Weighted clusters for the spin-1/2 XY model on the kagome lattice with bonds across the hexagons, J = (1, 1), Δ = 0

Spins 1/2 sit on the infinite kagome lattice with bonds across the hexagons. Its 2D cell has three sites (A1 to A3), and A2(0,1) is A2 shifted by (0,1) cells. Each cell's nine bonds form two symmetry classes:
class 1, J₁ = 1: A1–A2, A1–A2(0,1), A1–A3, A1–A3(−1,1), A2–A3, A2–A3(−1,0) (making a connected net)
class 2, J₂ = 1: A1–A1(1,0), A2–A2(1,−1), A3–A3(0,1) (diameters of the hexagons, making chains)
H = Σ J (SˣᵢSˣⱼ + SʸᵢSʸⱼ + Δ SᶻᵢSᶻⱼ) counts each bond once, with Δ = 0 and ħ = 1. Bound the ground-state energy per site, e.

Bounds are rounded outwards (lower ones down, upper ones up). Unless stated otherwise, gaps and percentages come from the printed numbers.

Let t₁, t₂ be the means of ⟨SˣSˣ + SʸSʸ⟩ over each class and z₁, z₂ those of ⟨SᶻSᶻ⟩ over each class. Then e = 2t₁ + t₂. One bond splits by its total Sᶻ, with levels −0.5, 0.5, 0. Term by term, e ≥ −3 × 0.5 = −1.5000.

Any state bounds e from above. These repeat a unit along the given cell vectors, perhaps with commuting or disjoint gates on top, so that interval arithmetic can evaluate them on the infinite lattice.
optimized unit | repeated by | e ≤
twelve unentangled spins | (2,0) (0,2) | −0.4857
twelve spins with 36 commuting gates exp(−iθSᶻSᶻ), one a bond, in local axes | (2,0) (0,2) | −0.5191
one 12-site cluster | (2,0) (0,2) | −0.5068
one 12-site cluster joined by three 4-site gates | (2,0) (0,2) | −0.5176

For Anderson's cluster bound, spread one cell's total couplings, 6 for t₁, 3 for t₂, 0 for z₁ and 0 for z₂, over the matching terms in a cluster, to make an operator W. Averaged over its symmetry copies, ⟨W⟩ = 3e in the ground state, so e ≥ λ/3 for its lowest eigenvalue λ. The weights can be tuned, and other terms added with weights that cancel over equivalent places, since neither changes that average. These are six of 48 clusters tried with tuned weights, each the best trade-off of bound and simplicity in its size range, except V, picked as a weaker contrast:
I, a class-1 bond with one of its nine neighbours and two further sites: A1, A2, A3, A3(0,1), A3(0,−1)
II, A1 with its six neighbours: A1, A1(1,0), A1(−1,0), A2, A3, A2(0,1), A3(−1,1)
III, A1 with its six neighbours and two further sites: A1, A1(1,0), A1(−1,0), A1(2,0), A1(−2,0), A2, A3, A2(0,1), A3(−1,1)
IV, A1 with its six neighbours and four further sites: A1, A1(1,0), A1(−1,0), A1(2,0), A1(−2,0), A1(3,0), A1(−3,0), A2, A3, A2(0,1), A3(−1,1)
V, a square with eight of its twelve neighbours: A1, A3, A3(0,1), A1(1,0), A2(1,0), A2(0,1), A2, A2(1,1), A1(0,1), A3(1,0), A1(1,−1), A3(−1,1)
VI, a class-2 bond with its ten neighbours and two further sites: A1, A1(1,0), A1(−1,0), A1(2,0), A1(−2,0), A1(3,0), A3, A2(1,0), A2(0,1), A3(0,1), A2, A3(1,0), A2(1,1), A3(−1,1)

The table has certified lower bounds on e, with the number of free weights in brackets. The gap is from a row's best bound to the best trial state's energy, relative to that energy's magnitude, 0.5191.
cluster | sites | bonds by class | equal weights | tuned weights | added pair terms | added four-site terms | gap | seconds
I | 5 | 3+2 | −0.6869 | −0.6178 (2) | none free | none free | 19% | <0.1
II | 7 | 6+2 | −0.6869 | −0.5934 (2) | −0.5931 (4) | none free | 14% | 0.4
III | 9 | 6+4 | −0.6749 | −0.5820 (4) | −0.5791 (8) | −0.5791 (10) | 12% | 1
IV | 11 | 6+6 | −0.6690 | −0.5798 (6) | −0.5748 (16) | not run | 11% | 1
V | 12 | 18+3 | −0.6662 | −0.6581 (2) | −0.6578 (4) | −0.6576 (15) | 27% | 3
VI | 14 | 14+7 | −0.6523 | −0.5725 (12) | −0.5666 (32) | not run | 9.2% | 21
On VI, tuned weights close 60% of the gap from −0.6523 and added pair terms 4.4%. The 11 sites of IV beat the 12 of V by 0.0828.

Number the sites of VI from 1 to 14. Each row's terms share its weight evenly.
for | terms | equal weight | mean in a ground state of that W | tuned weight
t₁ | 1–7, 1–9, 2–8, 2–10 | 12/7 | −0.015 | 2.06
t₁ | 1–11, 1–14, 2–12, 2–13 | 12/7 | −0.213 | 2.11
t₁ | 7–8, 9–10 | 6/7 | −0.313 | 0
t₁ | 7–11, 8–12, 9–14, 10–13 | 12/7 | −0.198 | 1.83
t₂ | 1–2 | 3/7 | −0.292 | 1.51
t₂ | 1–3, 2–4 | 6/7 | −0.221 | 1.08
t₂ | 3–5, 4–6 | 6/7 | −0.439 | 0.32
t₂ | 7–10, 8–9 | 6/7 | −0.313 | 0.09
z₁ | 1–7, 1–9, 2–8, 2–10 | 0 | −0.0002 | 0.46
z₁ | 1–11, 1–14, 2–12, 2–13 | 0 | −0.066 | 0.37
z₁ | 7–8, 9–10 | 0 | −0.088 | −0.03
z₁ | 7–11, 8–12, 9–14, 10–13 | 0 | −0.063 | −0.8
z₂ | 1–2 | 0 | −0.081 | −0.39
z₂ | 1–3, 2–4 | 0 | −0.045 | 0.59
z₂ | 3–5, 4–6 | 0 | −0.192 | −0.06
z₂ | 7–10, 8–9 | 0 | −0.088 | −0.14
Equal weights let t₁ be −0.313 on 7–8 but −0.015 on the equivalent 1–7. Tuning gives these two terms the weights 0 and 0.52, and both means become −0.134 in a mixture of the tuned W's lowest states. For total Sᶻ = 0, 1, 2, 3, 4, W's lowest levels are −1.7178, −1.7148, −1.7068, −1.6882, −1.6517, and no other sector goes below the least of them. With these rounded weights, interval Cholesky factorization proves W ≥ −1.7179, so e ≥ −0.5727. The table's −0.5725 comes from a separate certificate, with the weights tuned to seven decimals.

That optimum still tells apart operators that the lattice makes equivalent. Added terms equalize the sets (a), (b) and (c) in turn, each the best of up to four tried, using six of the 20 further free weights.
set | added terms | mean just before its turn | weight
(a) | SˣSˣ + SʸSʸ on 1–12, 1–13, 2–11, 2–14 | 0.119 | −0.17
(a) | SˣSˣ + SʸSʸ on 3–7, 3–9, 4–8, 4–10 | 0.126 | 0.44
(a) | SˣSˣ + SʸSʸ on 7–13, 8–14, 9–12, 10–11 | 0.076 | −0.27
(b) | SˣSˣ + SʸSʸ on 1–6, 2–5 | −0.211 | 0.18
(b) | SˣSˣ + SʸSʸ on 3–4 | −0.248 | −0.18
(c) | SˣSˣ + SʸSʸ on 1–8, 1–10, 2–7, 2–9 | 0.119 | −0.42
(c) | SˣSˣ + SʸSʸ on 3–11, 3–14, 4–12, 4–13 | 0.133 | 0.43
(c) | SˣSˣ + SʸSʸ on 7–9, 8–10 | 0.105 | −0.02
(c) | SˣSˣ + SʸSʸ on 11–14, 12–13 | 0.119 | 0.01
The 16 earlier weights are now 2.12, 2.35, −0.01, 1.54, 1.13, 1.99, 0.01, −0.13, 0.34, 0.24, 0, −0.58, 0.41, −0.7, 0.16, 0.13. With this rounding, W ≥ −1.7063, so e ≥ −0.5688, a gain of 0.0039. With unrounded weights, the three steps bring 48%, 27% and 25% of the gain. The table's −0.5666 comes from a separate certificate, with all 32 free weights tuned to seven decimals.

The best lower bound is the table's entry for VI with added pair terms, whose certificate isn't printed. So −0.5666 ≤ e ≤ −0.5191, which is 0.0334 to 0.0809 below the unentangled state's −0.4857. Diagonalizing 15 sites with periods (2,−3) (1,1) gives an uncertified −0.4580, which the upper bound rules out for the infinite lattice.
uncertified mean | optimum of cluster VI | best trial state | difference × coefficient in e
t₁ | −0.1336 | −0.1207 | 0.0258
t₂ | −0.2993 | −0.2777 | 0.0216
z₁ | −0.0261 | −0.0162 | 0.0000
z₂ | −0.0703 | −0.0416 | 0.0000
The last column adds up to 0.0474, which differs from cluster VI's gap of 0.0475 owing to rounding.

Retuning cluster IV, without added terms, at other values of Δ gives these bounds, beside its uncertified means:
Δ | e ≥ | t₁ | t₂ | z₁ | z₂
−0.6 | −0.5190 | −0.09 | −0.28 | 0.06 | −0.04
−0.4 | −0.5318 | −0.13 | −0.30 | −0.02 | −0.06
−0.2 | −0.5539 | −0.14 | −0.31 | −0.02 | −0.07
0.2 | −0.6101 | −0.14 | −0.29 | −0.05 | −0.07
0.4 | −0.6438 | −0.14 | −0.29 | −0.05 | −0.08
0.8 | −0.7261 | −0.13 | −0.28 | −0.06 | −0.11
Used as a trial state at another Δ, the original ground state has energy e + (2z₁ + z₂)(Δ), which can't be below that row's bound. Since e ≤ −0.5191, Δ = 0.8 gives 2z₁ + z₂ ≥ (−0.7261 + 0.5191)/0.8 ≥ −0.259 and Δ = −0.6 gives 2z₁ + z₂ ≤ (−0.5190 + 0.5191)/(−0.6) ≤ 0.000.